Weighted clusters for the spin-1/2 Heisenberg model in a field on a 1/4-depleted triangular lattice, J = (1, 1, 1, 1), h = 1.5

Spins 1/2 sit on an infinite triangular lattice with 1/4 of its sites removed. Its 2D cell has six sites (A1, A2, B1, B2, C1, C2), and C1(1,0) is C1 shifted by (1,0) cells. Each cell's 13 bonds form four symmetry classes:
class 1, J₁ = 1: A1–A2 (making dimers)
class 2, J₂ = 1: B1–C1(1,0), B1–C2, B2–C1, B2–C2(0,−1) (making chains)
class 3, J₃ = 1: A1–B1, A1–B2, A2–B1, A2–B2 (making squares)
class 4, J₄ = 1: A1–C1, A1–C2, A2–C1(1,0), A2–C2(0,−1) (making chains)
H = Σ J Sᵢ·Sⱼ − h Σ Sᶻᵢ counts each bond once, with h = 1.5 and ħ = 1. Bound the ground-state energy per site, e.

Bounds are rounded outwards (lower ones down, upper ones up), and the levels in the term-by-term sum down. Unless stated otherwise, gaps and percentages come from the printed numbers.

Let c₁, c₂, c₃, c₄ be the means of ⟨S·S⟩ over each class and m(A), m(B), m(C) those of ⟨Sᶻ⟩ over each letter's sites. Then e = (1/6)c₁ + (2/3)c₂ + (2/3)c₃ + (2/3)c₄ − 0.5 m(A) − 0.5 m(B) − 0.5 m(C). Let each bond take the field 0.3 |J| from an A site, 0.375 |J| from a B site and 0.375 |J| from a C site. One bond splits by its total Sᶻ, with levels −0.75, 0.25, −0.05, 0.55 in class 1; −0.75, 0.25, −0.125, 0.625 in class 2; −0.25 ± √(0.5² + 0.0375²), −0.0875, 0.5875 in classes 3 and 4. Term by term, e ≥ −(5/6) × 0.75 − (4/3) × 0.7515 = −1.6270.

Any state bounds e from above. These repeat a unit along the given cell vectors, perhaps with commuting or disjoint gates on top, so that interval arithmetic can evaluate them on the infinite lattice.
optimized unit | repeated by | e ≤
twelve unentangled spins | (1,1) (1,−1) | −0.4782
twelve spins with 26 commuting gates exp(−iθSᶻSᶻ), one a bond, in local axes | (1,1) (1,−1) | −0.5959
one 12-site cluster | (1,1) (1,−1) | −0.5912
two 12-site clusters joined by four 4-site gates | (2,2) (1,−1) | −0.6200

For Anderson's cluster bound, spread one cell's total couplings, 1 for c₁, 4 for c₂, 4 for c₃, 4 for c₄, −3 for m(A), −3 for m(B) and −3 for m(C), over the matching terms in a cluster, to make an operator W. Averaged over its symmetry copies, ⟨W⟩ = 6e in the ground state, so e ≥ λ/6 for its lowest eigenvalue λ. The weights can be tuned, and other terms added with weights that cancel over equivalent places, since neither changes that average. These are six of 50 clusters tried with tuned weights, each the best trade-off of bound and simplicity in its size range, except V, picked as a weaker contrast:
I, a triangle with three of its six neighbours: A1, B2, C1, A2, C2(0,−1), A2(−1,0)
II, a triangle with five of its six neighbours: A1, B2, C1, A2, C2(0,−1), B1(−1,0), A2(−1,0), C2
III, a triangle with its six neighbours and one further site: A1, B2, C1, A2, B1, C2, C2(0,−1), B1(−1,0), A2(−1,0), C1(1,0)
IV, A1 with its five neighbours and six further sites: A1, A2, B1, B2, C1, C2, C1(1,0), C2(0,−1), B1(−1,0), B2(0,1), A2(−1,0), A2(0,1)
V, a class-1 bond with its six neighbours and four further sites: A1, A2, B1, B2, C1, C2, C1(1,0), C2(0,−1), B1(−1,0), B1(0,−1), B2(1,0), B2(0,1)
VI, A1 with its five neighbours and eight further sites: A1, A2, B1, B2, C1, C2, C1(1,0), C2(0,−1), B1(−1,0), B2(0,1), A2(−1,0), A2(0,1), A1(1,0), A1(0,−1)

The table has certified lower bounds on e, with the number of free weights in brackets. The gap is from a row's best bound to the best trial state's energy, relative to that energy's magnitude, 0.6200.
cluster | sites | bonds by class | equal weights | tuned weights | added pair terms | added three-site terms | gap | seconds
I | 6 | 1+2+2+3 | −0.7563 | −0.6900 (7) | −0.6872 (17) | −0.6863 (36) | 11% | 0.3
II | 8 | 1+3+3+4 | −0.7451 | −0.6671 (12) | −0.6633 (32) | −0.6571 (78) | 6.0% | 1
III | 10 | 1+5+5+5 | −0.7355 | −0.6492 (19) | −0.6422 (63) | −0.6393 (243) | 3.1% | 34
IV | 12 | 1+6+6+6 | −0.7555 | −0.6437 (10) | −0.6395 (30) | −0.6365 (104) | 2.7% | 24
V | 12 | 1+8+4+4 | −0.6998 | −0.6593 (2) | −0.6591 (4) | −0.6581 (5) | 6.1% | 2
VI | 14 | 1+6+6+8 | −0.7368 | −0.6411 (12) | −0.6372 (50) | not run | 2.8% | 24
On IV, tuned weights close 83% of the gap from −0.7555, added pair terms 3.1% and added three-site terms 2.2%. The 10 sites of III beat the 12 of V by 0.0188.

Number the sites of IV from 1 to 12. Each row's terms share its weight evenly.
for | terms | equal weight | mean in a ground state of that W | tuned weight
c₁ | 1–2 | 1 | −0.443 | 1
c₂ | 3–6, 4–5 | 4/3 | −0.444 | 1.99
c₂ | 3–7, 4–8 | 4/3 | 0.191 | 1.35
c₂ | 5–9, 6–10 | 4/3 | −0.366 | 0.66
c₃ | 1–3, 1–4 | 4/3 | 0.219 | 2.33
c₃ | 2–3, 2–4 | 4/3 | −0.272 | 1.48
c₃ | 9–11, 10–12 | 4/3 | 0.250 | 0.19
c₄ | 1–5, 1–6 | 4/3 | −0.267 | 2.22
c₄ | 2–7, 2–8 | 4/3 | −0.325 | 1.06
c₄ | 5–11, 6–12 | 4/3 | −0.366 | 0.72
m(A) | 1 | −0.75 | 0.361 | −1.64
m(A) | 2 | −0.75 | −0.311 | −1.12
m(A) | 11, 12 | −1.5 | 0.445 | −0.24
m(B) | 3, 4 | −1.5 | 0.385 | −2.79
m(B) | 9, 10 | −1.5 | 0.445 | −0.21
m(C) | 5, 6 | −1.5 | −0.267 | −2.01
m(C) | 7, 8 | −1.5 | 0.468 | −0.99
Equal weights let c₂ be −0.444 on 3–6 but 0.191 on the equivalent 3–7. Tuning gives these two terms the weights 1.0 and 0.68, and both means become −0.132 in a mixture of the tuned W's lowest states. For total Sᶻ = −1, 0, 1, 2, 3, W's lowest levels are −3.8569, −3.8623, −3.8626, −3.8384, −3.8618, and no other sector goes below the least of them. With these rounded weights, interval Cholesky factorization proves W ≥ −3.8627, so e ≥ −0.6438. The table's −0.6437 comes from a separate certificate, with the weights tuned to seven decimals.

That optimum still tells apart operators that the lattice makes equivalent. Added terms equalize the sets (a), (b) and (c) in turn, each the best of up to four tried, using five of the 20 further free weights.
set | added terms | mean just before its turn | weight
(a) | Sᶻ₁Sᶻ₅, Sᶻ₁Sᶻ₆ | −0.134 | 1.448
(a) | Sᶻ₂Sᶻ₇, Sᶻ₂Sᶻ₈ | −0.155 | −0.694
(a) | Sᶻ₅Sᶻ₁₁, Sᶻ₆Sᶻ₁₂ | −0.146 | −0.754
(b) | Sᶻ₁Sᶻ₉, Sᶻ₁Sᶻ₁₀ | 0.042 | 0.364
(b) | Sᶻ₄Sᶻ₁₁, Sᶻ₃Sᶻ₁₂ | 0.026 | −0.364
(c) | Sᶻ₁Sᶻ₃, Sᶻ₁Sᶻ₄ | 0.014 | 0.445
(c) | Sᶻ₂Sᶻ₃, Sᶻ₂Sᶻ₄ | 0.008 | −0.193
(c) | Sᶻ₉Sᶻ₁₁, Sᶻ₁₀Sᶻ₁₂ | −0.005 | −0.252
The 17 earlier weights are now 1, 2.016, 1.282, 0.702, 2.222, 1.5, 0.278, 1.994, 1.051, 0.955, −2.136, −0.908, 0.044, −2.78, −0.22, −2.186, −0.814. With this rounding, W ≥ −3.8470, so e ≥ −0.6412, a gain of 0.0026. With unrounded weights, the three steps bring 63%, 18% and 19% of the gain. The table's −0.6395 comes from a separate certificate, with all 30 free weights tuned to seven decimals.

The best lower bound is the table's entry for IV with added three-site terms, whose certificate isn't printed. So −0.6365 ≤ e ≤ −0.6200, which is 0.1418 to 0.1583 below the unentangled state's −0.4782. Diagonalizing 12 sites with periods (1,1) (1,−1) gives an uncertified −0.6291.
uncertified mean | optimum of cluster IV | best trial state | difference × coefficient in e
c₁ | −0.3071 | −0.3331 | −0.0043
c₂ | −0.1253 | −0.1114 | 0.0093
c₃ | −0.0157 | −0.0430 | −0.0182
c₄ | −0.3444 | −0.3174 | 0.0180
m(A) | 0.0616 | 0.0324 | 0.0146
m(B) | 0.3819 | 0.3859 | −0.0020
m(C) | 0.0797 | 0.0818 | −0.0011
The last column adds up to 0.0163, which differs from cluster IV's gap of 0.0165 owing to rounding.

Retuning cluster IV, without added terms, at other values of h gives these bounds, beside some of its uncertified means:
h | e ≥ | m(A) | m(B) | m(C)
0 | −0.5081 | 0.00 | 0.00 | 0.00
0.5 | −0.5209 | 0.02 | 0.11 | 0.02
1 | −0.5649 | 0.05 | 0.30 | 0.08
2 | −0.7384 | 0.06 | 0.43 | 0.16
2.5 | −0.8645 | 0.09 | 0.48 | 0.31
3.5 | −1.2182 | 0.32 | 0.50 | 0.43
Used as a trial state at another h, the original ground state has energy e + (−(1/3)m(A) − (1/3)m(B) − (1/3)m(C))(h − 1.5), which can't be below that row's bound. Since e ≤ −0.6200, h = 2 gives (1/3)m(A) + (1/3)m(B) + (1/3)m(C) ≤ (−0.7384 + 0.6200)/(−0.5) ≤ 0.237 and h = 1 gives (1/3)m(A) + (1/3)m(B) + (1/3)m(C) ≥ (−0.5649 + 0.6200)/0.5 ≥ 0.110.